Positive operators on two qubits: is AB + BA ≥ 0?

X, Y, Z are Pauli matrices, and a string is a product of them. Show that A and B are nonnegative, and decide whether AB + BA ≥ 0, as it would be for numbers.
  (a) A = 7 + 4X₁ − X₁X₂ − 2X₁Z₂; B = 6 − 3X₁ − Z₂ − 3Z₁Z₂
  (b) A = 9 − 4X₁ + 4X₁X₂ − 2X₁Z₂; B = 9 − X₁ − 4Z₂ + 3Z₁Z₂
  (c) A = 6 − 3X₁ − 2X₁X₂ − 2X₁Z₂; B = 4 + 2X₁ − Z₂ + 2Z₁Z₂
  (d) A = 4 + 2X₁ − X₁X₂ − X₁Z₂; B = 5 − X₁ + 2Z₂ + 2Z₁Z₂

Bounds are rounded outwards (lower ones down, upper ones up).

(a) A sum Σ aP of mutually anticommuting strings squares to Σ a², so it is at least −√(Σ a²). Splitting the terms into such groups,
  −X₁X₂ − 2X₁Z₂ ≥ −√(1 + 4) = −√5
  4X₁ ≥ −4
and A ≥ 3 − √5 ≥ 0.76. Likewise
  −3X₁ − 3Z₁Z₂ ≥ −√(9 + 9) = −3√2
  −Z₂ ≥ −1
and B ≥ 5 − 3√2 ≥ 0.75. If A and B commuted, that would settle it. But AB − BA = 24iY₁Z₂ − 2iX₁Y₂ − 12iY₁.

Anticommuting pairs drop out of the symmetric product: AB + BA = 60 − 32X₁Z₂ + 10X₁ + 6X₂ − 6Y₁Y₂ − 12X₁X₂ − 2Z₂ − 42Z₁Z₂. The question is whether M = AB + BA = 60 + 2H is nonnegative, where H = −16X₁Z₂ + 5X₁ + 3X₂ − 3Y₁Y₂ − 6X₁X₂ − Z₂ − 21Z₁Z₂.

Take the state (unnormalized, with Z = 1 on ↑):
  3|↑↑⟩ − 3|↑↓⟩ + 7|↓↓⟩ on sites 1 and 2, with ⟨X₁⟩ = ⟨Y₁Y₂⟩ = −42/67, ⟨X₂⟩ = −18/67, ⟨Z₂⟩ = −49/67, ⟨X₁X₂⟩ = ⟨X₁Z₂⟩ = 42/67, ⟨Z₁Z₂⟩ = 49/67
This gives ⟨H⟩ = −16·(42/67) + 5·(−42/67) + 3·(−18/67) − 3·(−42/67) − 6·(42/67) + 49/67 − 21·(49/67) = −2042/67 ≤ −30.4776. Then ⟨M⟩ = 60 + 2·(−2042/67) = −64/67 ≤ −0.9552, so the inequality is false. M's least eigenvalue (uncertified) is about −1.095.

(b) Grouping the terms,
  4X₁X₂ − 2X₁Z₂ ≥ −√(16 + 4) = −2√5
  −4X₁ ≥ −4
and A ≥ 5 − 2√5 ≥ 0.52. Likewise
  −X₁ + 3Z₁Z₂ ≥ −√(1 + 9) = −√10
  −4Z₂ ≥ −4
and B ≥ 5 − √10 ≥ 1.83. But AB − BA = 24iY₁Z₂ + 32iX₁Y₂ + 12iY₁.

Now AB + BA = 170 − 4X₁Z₂ − 74X₁ − 8X₂ − 24Y₁Y₂ + 72X₁X₂ − 68Z₂ + 54Z₁Z₂. The question is whether M = AB + BA = 170 + 2H is nonnegative, where H = −2X₁Z₂ − 37X₁ − 4X₂ − 12Y₁Y₂ + 36X₁X₂ − 34Z₂ + 27Z₁Z₂.

Take the state:
  4|↑↑⟩ − 2|↑↓⟩ + 7|↓↑⟩ − 2|↓↓⟩ on sites 1 and 2, with ⟨X₁⟩ = 64/73, ⟨X₂⟩ = ⟨X₁X₂⟩ = −44/73, ⟨Z₂⟩ = 57/73, ⟨X₁Z₂⟩ = 48/73, ⟨Y₁Y₂⟩ = −12/73, ⟨Z₁Z₂⟩ = −33/73
This gives ⟨H⟩ = −2·(48/73) − 37·(64/73) − 4·(−44/73) − 12·(−12/73) + 36·(−44/73) − 34·(57/73) + 27·(−33/73) = −6557/73 ≤ −89.8219. Then ⟨M⟩ = 170 + 2·(−6557/73) = −704/73 ≤ −9.6438, so the inequality is false. M's least eigenvalue is about −10.556.

(c) Grouping the terms,
  −2X₁X₂ − 2X₁Z₂ ≥ −√(4 + 4) = −2√2
  −3X₁ ≥ −3
and A ≥ 3 − 2√2 ≥ 0.17. Likewise
  2X₁ + 2Z₁Z₂ ≥ −√(4 + 4) = −2√2
  −Z₂ ≥ −1
and B ≥ 3 − 2√2 ≥ 0.17. But AB − BA = 12iY₁Z₂ − 4iX₁Y₂ + 8iY₁.

Now AB + BA = 36 − 10X₁Z₂ + 4X₁ − 8X₂ + 8Y₁Y₂ − 16X₁X₂ − 20Z₂ + 24Z₁Z₂. The question is whether M = AB + BA = 36 + 2H is nonnegative, where H = −5X₁Z₂ + 2X₁ − 4X₂ + 4Y₁Y₂ − 8X₁X₂ − 10Z₂ + 12Z₁Z₂.

Take the state:
  |↑↑⟩ + |↑↓⟩ + 7|↓↑⟩ + |↓↓⟩ on sites 1 and 2, with ⟨X₁⟩ = ⟨X₂⟩ = ⟨X₁X₂⟩ = 4/13, ⟨Z₂⟩ = 12/13, ⟨X₁Z₂⟩ = ⟨Y₁Y₂⟩ = 3/13, ⟨Z₁Z₂⟩ = −12/13
This gives ⟨H⟩ = −5·(3/13) + 2·(4/13) − 4·(4/13) + 4·(3/13) − 8·(4/13) − 10·(12/13) + 12·(−12/13) = −307/13 ≤ −23.6153. Then ⟨M⟩ = 36 + 2·(−307/13) = −146/13 ≤ −11.2307, so the inequality is false. M's least eigenvalue is about −11.540.

(d) Grouping the terms,
  −X₁X₂ − X₁Z₂ ≥ −√(1 + 1) = −√2
  2X₁ ≥ −2
and A ≥ 2 − √2 ≥ 0.58. Likewise
  −X₁ + 2Z₁Z₂ ≥ −√(1 + 4) = −√5
  2Z₂ ≥ −2
and B ≥ 3 − √5 ≥ 0.76. But AB − BA = −8iY₁Z₂ + 4iX₁Y₂ + 4iY₁.

Now AB + BA = 36 − 2X₁Z₂ + 8X₁ + 2X₂ + 4Y₁Y₂ − 10X₁X₂ + 18Z₂ + 16Z₁Z₂. The question is whether M = AB + BA = 36 + 2H is nonnegative, where H = −X₁Z₂ + 4X₁ + X₂ + 2Y₁Y₂ − 5X₁X₂ + 9Z₂ + 8Z₁Z₂.

Take the state:
  |↑↑⟩ − 6|↑↓⟩ − |↓↑⟩ + 2|↓↓⟩ on sites 1 and 2, with ⟨X₁⟩ = −13/21, ⟨X₂⟩ = −8/21, ⟨Z₂⟩ = −19/21, ⟨X₁X₂⟩ = 8/21, ⟨X₁Z₂⟩ = 11/21, ⟨Y₁Y₂⟩ = 4/21, ⟨Z₁Z₂⟩ = −16/21
This gives ⟨H⟩ = −11/21 + 4·(−13/21) − 8/21 + 2·(4/21) − 5·(8/21) + 9·(−19/21) + 8·(−16/21) = −134/7 ≤ −19.1428. Then ⟨M⟩ = 36 + 2·(−134/7) = −16/7 ≤ −2.2857, so the inequality is false. M's least eigenvalue is about −2.526.